Is there a gap in a qutrit chain with the moves 01 ↔ 10 and 12 ↔ 21?

Each site of an infinite chain has the states |0⟩, |1⟩, |2⟩, and H = Σhᵢ, where hᵢ acts on 2 consecutive sites as P₁ + 3P₂ + P₃, with orthogonal projectors on
P₁: 2|01⟩ − 3|10⟩
P₂: |12⟩ − 2|21⟩
P₃: the span of |02⟩, |11⟩, |22⟩
Bound Δ, the infimum of the positive spectrum over all finite defects and domain walls between zero-energy states.

All bounds are rounded outwards (lower ones down, upper ones up). The percentage width comes from the printed bounds, as does the percentage after “at least”, which is rounded down.

The moves conserve the counts N(1) and N(2). Up to period 3, the repeating pattern on which no term acts is 0.

Upper bounds. H maps a finite defect in such patterns only to other shapes and positions of it, and any positive level among these is at least Δ (z is the Bloch phase per step, tried at ±1). A search of hundreds of defects for low levels gave this example:
- …000 1 000… only hops, in steps of 1. On it 13H = 13 − 6z − 6z⁻¹. At z = 1 this is 1/13.

On 3 sites, h₁+h₂ splits the strings on which it acts into connected classes:
001 010 100: [[4,−6,0], [−6,13,−6], [0,−6,9]]/13, eigenvalues 0, 7/13, 19/13
002 (and 3 more with this spectrum): 1
011 101 110: [[17,−6,0], [−6,13,−6], [0,−6,22]]/13, eigenvalues 7/13, 19/13, 2
012 021 102: [[59,−78,−30], [−78,221,0], [−30,0,110]]/65, characteristic polynomial 65x³ − 390x² + 567x − 134, eigenvalues 0.292, 1.81, 3.90
022 (and 2 more with this spectrum): 2
112 121 211 (and 1 more with this spectrum): [[8,−6,0], [−6,15,−6], [0,−6,17]]/5, characteristic polynomial 25x³ − 200x² + 439x − 228, eigenvalues 0.754, 2.61, 4.64
120 201 210: [[39,0,−78], [0,20,−30], [−78,−30,201]]/65, characteristic polynomial x(65x² − 260x + 87), eigenvalues 0, 0.369, 3.63

A short certificate, checked exactly, is M = 0.25{h₁,h₂} + 0.33{h₂,h₃} + 0.42{h₃,h₄} + 0.34{h₁,h₃} + 0.66{h₂,h₄} + {h₁,h₄} + ΣᵢΣ_P aᵢ(P) g(P) Pᵢ ≥ 0, where h = Σg(P) P:
projector | g | a₁, a₂, a₃, a₄ | g − Σa
P₁ | 1 | 0.1, 0.3, 0.35, 0.18 | 0.07
P₂ | 3 | 0.9, 0.9, 0.58, 0.55 | 0.07
P₃ | 1 | 0.1, 0.12, 0.45, 0.26 | 0.07
The anticommutators have total weight 1 at each distance up to 3, as in H², and farther terms commute and have products ≥ 0. So the translates of M add up to at most H² − 0.07H, and Δ ≥ 0.07.

Lower bounds. Let εₘ be the least nonzero level of m consecutive terms with open ends. Terms more than 1 apart commute, so their products are ≥ 0, and ‖h‖ ≤ 3. Squaring the block and adding its translates, as Knabe did, then gives Δ ≥ (mεₘ − 3)/(m − 1), which no length below makes positive. More flexibly, a semidefinite program makes Σᵢⱼhᵢhⱼ/(m − |i − j|) − γΣhᵢ/m + Y⊗1 − 1⊗Y ≥ 0 on the block, where Y acts on the excited states of m − 1 terms, within each class of strings that they connect. Over all translates Y cancels and only distant products are missing, so H² ≥ γH and Δ ≥ γ.
m | largest matrix | εₘ ≥ | in the class of | unknowns in Y | γ | seconds
2 | 3 | 0.2921 | 012 | 5 | fails (≈ −0.64) | 0.02
3 | 6 | 0.1609 | 1200 | 37 | 0.0769230 | 0.08
4 | 10 | 0.1032 | 12000 | – | not run | 0.04
5 | 20 | 0.0810 | 120000 | – | not run | 0.07
6 | 35 | 0.0707 | 1200000 | – | not run | 0.2
7 | 70 | 0.0654 | 12000000 | – | not run | 0.6

What mattered at m = 3. Each version of that inequality is limited by a worst block state (uncertified), whose products at distance 0, 1, … add up to about the best γ, in units of its energy. With Y = 0 it has 21, 64, 15% of its energy on successive terms, whereas Y forces equal shares.
version | % of its energy in the leading parts of h | products by distance | γ
Y = 0 | P₁: 80, P₂: 20 | 1.410, −1.837, ≈0 | none
no products beyond distance 1 | P₃: 51, P₁: 32, P₂: 17 | 1.348, −1.538 | none
full | P₁: 100 | 1.0000, −0.9231, ≈0 | 0.0769230

So 0.0769230 ≤ Δ ≤ 1/13, a width of under 0.001% of the upper bound. The level ε₇ ≤ 0.0655, with 8, 40, 25, 15, 8, 3, 1% of its energy on successive terms, lies at least 14% below Δ: the ends put it inside the bulk gap.